Bazley's bounds for two particles in a two-dimensional trap, with Lorentzian repulsion

Two particles in ℝ² have H = ½(p₁² + p₂² + r₁² + r₂²) + V in oscillator units, with V = 50/(1 + r²) at distance r. E is the lowest level with relative angular momentum 5 (as for polarized fermions) and an unexcited centre of mass.

Bounds are rounded outwards (lower ones down, upper ones up). Gaps come from the printed numbers.

Write the state as f(r) times the free r⁵ exp(−r²/4). On f, H = 7 + K + V, and means ⟨…⟩ have the weight r¹¹ exp(−r²/2). Here Krᵏ = k rᵏ − k(k + 10) rᵏ⁻², so Kr² = −24 + 2r² and Kr⁴ = −56r² + 4r⁴. ⟨Krᵏ⟩ = 0 gives ⟨r²⟩ = 12, ⟨r⁴⟩ = 168, ⟨r⁶⟩ = 2688, ⟨r⁸⟩ = 48384 and ⟨r¹⁰⟩ = 967680.

K has eigenfunctions f₀ = 1, f₁ = 1 − (1/12)r² and f₂ = 1 − (1/6)r² + (1/168)r⁴, at 0, 2 and 4, and ⟨f₁²⟩ = ⟨1 − (1/6)r² + (1/144)r⁴⟩ = 1 − 2 + 7/6 = 1/6 and ⟨f₂²⟩ = ⟨1 − (1/3)r² + (5/126)r⁴ − (1/504)r⁶ + (1/28224)r⁸⟩ = 1 − 4 + 20/3 − 16/3 + 12/7 = 1/21. If P projects on the first n, Schwarz's inequality gives Bazley's V ≥ P(PV⁻¹P)⁻¹P. K plus this smaller operator is an n × n matrix with all other levels untouched, so its levels are lower bounds. V⁻¹ = (1 + r²)/50 needs
⟨f₀|1 + r²|f₀⟩ = ⟨1 + r²⟩ = 1 + 12 = 13
⟨f₀|1 + r²|f₁⟩ = ⟨1 + (11/12)r² − (1/12)r⁴⟩ = 1 + 11 − 14 = −2
⟨f₁|1 + r²|f₁⟩ = ⟨1 + (5/6)r² − (23/144)r⁴ + (1/144)r⁶⟩ = 1 + 10 − 161/6 + 56/3 = 17/6
⟨f₀|1 + r²|f₂⟩ = ⟨1 + (5/6)r² − (9/56)r⁴ + (1/168)r⁶⟩ = 1 + 10 − 27 + 16 = 0
⟨f₁|1 + r²|f₂⟩ = ⟨1 + (3/4)r² − (29/126)r⁴ + (13/672)r⁶ − (1/2016)r⁸⟩ = 1 + 9 − 116/3 + 52 − 24 = −2/3
⟨f₂|1 + r²|f₂⟩ = ⟨1 + (2/3)r² − (37/126)r⁴ + (19/504)r⁶ − (55/28224)r⁸ + (1/28224)r¹⁰⟩ = 1.
Normalized, V⁻¹ ≈ [[0.2600, −0.09798, 0], [−0.09798, 0.3400, −0.1497], [0, −0.1497, 0.4200]], which is inverted before rounding.
n = 1 gives the level 50/13 ≈ 3.846, but f₁ stays at 2, so only E − 7 ≥ 2.
For n = 2, inverting and adding K gives [[4.3147, 1.2434], [1.2434, 5.2995]], with lowest eigenvalue 4.8071 − √(0.4924² + 1.2434²) ≈ 3.470 < 4, so E − 7 ≥ 3.469.
For n = 3, inverting and adding K gives [[4.415, 1.509, 0.538], [1.509, 6.004, 1.427], [0.538, 1.427, 6.889]], with lowest eigenvalue 3.476 < 6, so E − 7 ≥ 3.476.

Rayleigh–Ritz in the same functions gives upper bounds. Here are the bounds on E − 7, with gaps relative to V's shift of this level, about 3.48.
n | lower | upper | gap
1 | 2.000 | 4.461 | 71%
2 | 3.469 | 3.515 | 1.3%
4 | 3.476379 | 3.476404 | 0.00072%
8 | 3.476392483 | 3.476392545 | 1.8×10⁻⁶%
16 | 3.47639252743 | 3.47639252754 | 3.2×10⁻⁹%
Altogether 10.47639252743 ≤ E ≤ 10.47639252754.